Onsager's bound for 80 line charges in a round harmonic trap

80 classical line charges (or point vortices) move in a plane: 40 of kind A (charge q = 1) and 40 of kind B (charge q = 2). A pair at distance r has the energy −qq′ ln r, and the trap gives each particle qρ²/2, where ρ is its distance from the centre. Enclose the lowest energy E₀.

Bounds are rounded outwards (lower ones down, upper ones up). Gaps come from the printed bounds.

Onsager's idea is to smear each charge over a disc of radius a. By Newton's theorem that can only lower the repulsions, and it adds the self-energy q²(1/8 − ½ ln a). The result is a charged fluid, whose energy is convex in its density, so it can't lie below the fluid's equilibrium.

The fluid. A layer that encloses the charge y balances at ρ² = y, and adds (y/2)(1 − ln y) per unit charge, whose integral is y²(3/8 − ¼ ln y). Here y runs from 0 to 120, so ρ runs from 0 to 10.9545 and the energy is −11834.9703.

Smearing also raises a particle's trap energy by (1/4)qa². The two costs are least at a² = q, when the disc has the fluid's density, and then total q²(3/8 − ½ ln a). The table uses the unrounded a.
kind | a | cost each | cost in all
A | 1 | 0.375 | 15.0000
B | 1.4142 | 0.806853 | 32.2741
Subtracting 47.2741 gives E₀ ≥ −11882.245.

The best of 300 numerical descents gives −11882.245 ≤ E₀ ≤ −11881.670. Its particles lie at these ρ:
kind | fluid | crystal | 2a | median distance to the nearest particle of any kind
A | 0.00–10.95 | 40 at 1.05–10.21 | 2.00 | 1.84
B | 0.00–10.95 | 40 at 1.42–9.80 | 2.83 | 2.19

Overlapping discs account for 12.3% of the gap (uncertified, from unrounded values): 32 AA pairs within 2.00, the closest at 1.63 (1.3%); 91 AB pairs within 2.41, the closest at 2.07 (6.5%) and 45 BB pairs within 2.83, the closest at 2.51 (4.5%). The rest is the smeared crystal's energy above the fluid's. Relative to Σq² = 200, the gap is 0.29%. Other shapes, each at its best size, do no better:
smearing | lower bound | gap
hollow rings | −11892.0 | 5.2%
Gaussian clouds | −11886.11 | 2.2%
discs of one radius, 1.291 | −11884.43 | 1.4%